Delsarte–Yudin bounds for 43 particles on the sphere S³ with the Riesz repulsion 1/r⁶

N = 43 classical particles lie on the unit sphere in ℝ⁴, and r is the chord between two. The energy E sums 1/r⁶ over all 903 pairs, and E₀ is its minimum.

Bounds are rounded outwards (lower ones down, upper ones up). Gaps come from the printed bounds, and shares of the gap are rounded so that they add up.

With t = x·y = 1 − r²/2, a pair has f(t) = 1/(2 − 2t)³. The zonal polynomials of S³ are P₁ = t, P₂ = (4t² − 1)/3, P₃ = 2t³ − t, P₄ = (16t⁴ − 12t² + 1)/5, P₅ = (16t⁵ − 16t³ + 3t)/3, P₆ = (64t⁶ − 80t⁴ + 24t² − 1)/7, P₇ = 16t⁷ − 24t⁵ + 10t³ − t, … By the addition theorem, each structure factor S_k = 1 + (2/43) Σ_pairs P_k(t) is a sum of squares. For h = Σ c_k P_k,
E = 924.5 c₀ − 21.5 h(1) + Σ_pairs (f − h) + 21.5 Σ_(k≥1) c_k S_k,
so E₀ ≥ 924.5 c₀ − 21.5 h(1) if h ≤ f and c₁, c₂, … ≥ 0.

Where should h touch f? The uniform moments are ⟨t^j⟩ = 0, 1/4, 0, 1/8, 0, 5/64, 0, 7/128, … If S₁ to S_m vanished, a particle's 42 partners would have Σ t^j = 43⟨t^j⟩ − 1 = −1, 39/4, −1, 35/8, −1, 151/64, −1, 173/128, … up to j = m. Rule m, the Gauss or Radau quadrature for these sums, puts w partners at each root t of a polynomial. As f's derivatives are nonnegative, its Hermite interpolant there is an h ≤ f. Each has c_k ≥ 0, and proves E₀ ≥ 21.5 Σ w f. The last column is the rule's own 1 + Σ w P_(m+1)(t), which no real configuration can make negative. All entries are calculated from the unrounded t and w.
m | polynomial | t (w) | f(t) | lower bound | S_(m+1)
1 | 42t + 1 | −0.024 (42) | 0.1165 | 105 | −13
2 | (t + 1)(164t − 35) | −1 (8.21), 0.213 (33.79) | 0.01563, 0.2568 | 189 | −14
3 | 152t² + 12t − 35 | −0.521 (20.32), 0.442 (21.68) | 0.03553, 0.7195 | 350 | −6.6
4 | (t + 1)(210t² − 46t − 35) | −1 (2.82), −0.313 (22.51), 0.532 (16.67) | 0.01563, 0.05520, 1.221 | 465 | −6.3
5 | 58t³ + 12t² − 25t − 2 | −0.732 (9.51), −0.078 (20.01), 0.603 (12.48) | 0.02407, 0.09973, 1.996 | 583.4 | −2.8
6 | (t + 1)(368t³ − 18t² − 138t + 3) | −1 (1.14), −0.599 (11.92), 0.022 (17.94), 0.627 (11) | 0.01563, 0.03055, 0.1335, 2.401 | 627.6 | −0.88
7 | 208t⁴ + 160t³ − 96t² − 60t + 3 | −0.909 (2.49), −0.538 (11.71), 0.047 (17.07), 0.631 (10.73) | 0.01798, 0.03435, 0.1443, 2.480 | 634.5 | 4.4
At m = 8, the rule has a root outside (−1, 1). Rule 7 has S₉ = 3.8, S₁₀ = −2.6, S₁₁ = 0.19, S₁₂ = 1.4, S₁₃ = 0.74.

For an explicit h of degree 6, round the nodes to −1, −0.6, −0.6, 0.02, 0.02, 0.63, 0.63 (doubled where h is tangent). Calculated unrounded and shown to 4 decimals, f's divided differences are
order 0: 0.0156, 0.0305, 0.0305, 0.1328, 0.1328, 2.4678, 2.4678
order 1: 0.0372, 0.0572, 0.165, 0.4066, 3.8278, 20.009
order 2: 0.05, 0.1738, 0.3896, 5.6086, 26.5265
order 3: 0.1214, 0.3481, 4.2431, 34.2916
order 4: 0.2222, 3.1666, 24.4297
order 5: 1.8064, 17.2871
order 6: 9.4973
h = 0.0156 + 0.0372(t + 1) + 0.05(t + 1)(t + 0.6) + 0.1214(t + 1)(t + 0.6)² + 0.2222(t + 1)(t + 0.6)²(t − 0.02) + 1.8064(t + 1)(t + 0.6)²(t − 0.02)² + 9.4973(t + 1)(t + 0.6)²(t − 0.02)²(t − 0.63)
= 0.1243 + 0.4386t − 0.7236t² − 2.7095t³ + 5.1839t⁴ + 16.3373t⁵ + 9.4973t⁶
= 1.3334 + 4.1892 P₁ + 6.38 P₂ + 6.8139 P₃ + 5.3299 P₄ + 3.0632 P₅ + 1.0388 P₆.
Here f − h = (t + 1)(t + 0.6)²(t − 0.02)²(t − 0.63)² f⁽⁷⁾(ξ)/5040 ≥ 0, h(1) = 28.148 and E₀ ≥ 627.

Rule 7 violates S₁₀ ≥ 0. Linear programs go further, with h ≤ f proved in interval arithmetic.
degree | k > 7 held at S_k ≈ 0 | nearest shells t (w) with w ≥ 0.01, uncertified | lower bound | next S_k ≤ −0.002 (k ≤ 24) | seconds
10 | 10 | −0.479 (9.66), 0.055 (16.59), 0.631 (10.67) | 635.6 | S₁₁ = −2.4 | 0.04
11 | 10, 11 | −0.244 (5.96), 0.083 (14.34), 0.633 (10.55) | 637.5 | S₁₂ = −0.68 | 0.05
12 | 10, 11, 12 | −0.18 (6.69), 0.097 (12.99), 0.633 (10.52) | 638.0 | S₁₅ = −0.29 | 0.04
15 | 10, 11, 12, 15 | −0.178 (6.72), 0.097 (12.93), 0.633 (10.52) | 638.0 | S₁₉ = −0.26 | 0.04
24 | 10, 11, 12, 19, 24 | −0.171 (6.74), 0.098 (12.79), 0.633 (10.51) | 638.1 | – | 0.08

The best of 1000 numerical descents has, numerically, 11 kinds of site, with t from −1 to 0.678. Its verified energy gives 638.1 ≤ E₀ ≤ 657.3. Relative to the upper bound, the gap is 84% at degree 1, 71% at 2, 47% at 3, 29% at 4, 11% at 5, 4.5% at 6, 3.5% at 7, 3.3% at 10, 3.0% at 11, 2.9% at 12, 2.9% at 15 and 2.9% at 24.

Of the remaining gap of 19.2, Σ (f − h) supplies 44.9% (all shares are uncertified, and from unrounded values). Here the trial's pairs are assigned to the relaxed optimum's nearest shell in t:
r | partners, relaxed | partners, trial | share of gap
0.857 | 10.5 | 10.51 | 37.9%
1.343 | 12.8 | 12.56 | 6.5%
1.530 | 6.74 | 7.02 | under 0.1%
1.715 | 0.27 | 1.67 | under 0.1%
1.792 | 9.92 | 9.07 | 0.4%
1.926 | 0.81 | 0.33 | 0.1%
1.992 | 0.82 | 0 | 0%
2.000 | 0.12 | 0.84 | under 0.1%
The S_k supply 55.1%, with 5.7% from those that the next table leaves out. Forbidding P_k at degree 24 adds the last column to the relative gap. A 0 means zero within the solvers' tolerance.
k | c_k | relaxed S_k | trial S_k | share of gap | loss
1 | 4.64 | 0 | 2.0×10⁻⁹ | under 0.1% | 93%
2 | 7.19 | 0 | 5.8×10⁻⁵ | 0.1% | 77%
4 | 6.55 | 0 | 0.016 | 11.5% | 40%
5 | 4.22 | 0 | 0.0010 | 0.5% | 24%
6 | 1.97 | 0 | 0.045 | 9.9% | 6.4%
7 | 0.530 | 0 | 0.29 | 17.3% | 0.67%
8 | 0 | 5.1 | 5.0 | 0% | 0
9 | 0 | 1.4 | 0.33 | 0% | 0
10 | 0.0992 | 0 | 0.91 | 10.1% | 0.38%

No slack term can exceed the gap, so a ground state has every r ≥ 0.56 (by interval bounds on the last f − h; the trial's least is 0.802) and S₁ ≤ 19.2/(21.5c₁) ≤ 0.20, or |Σx| ≤ 3.0.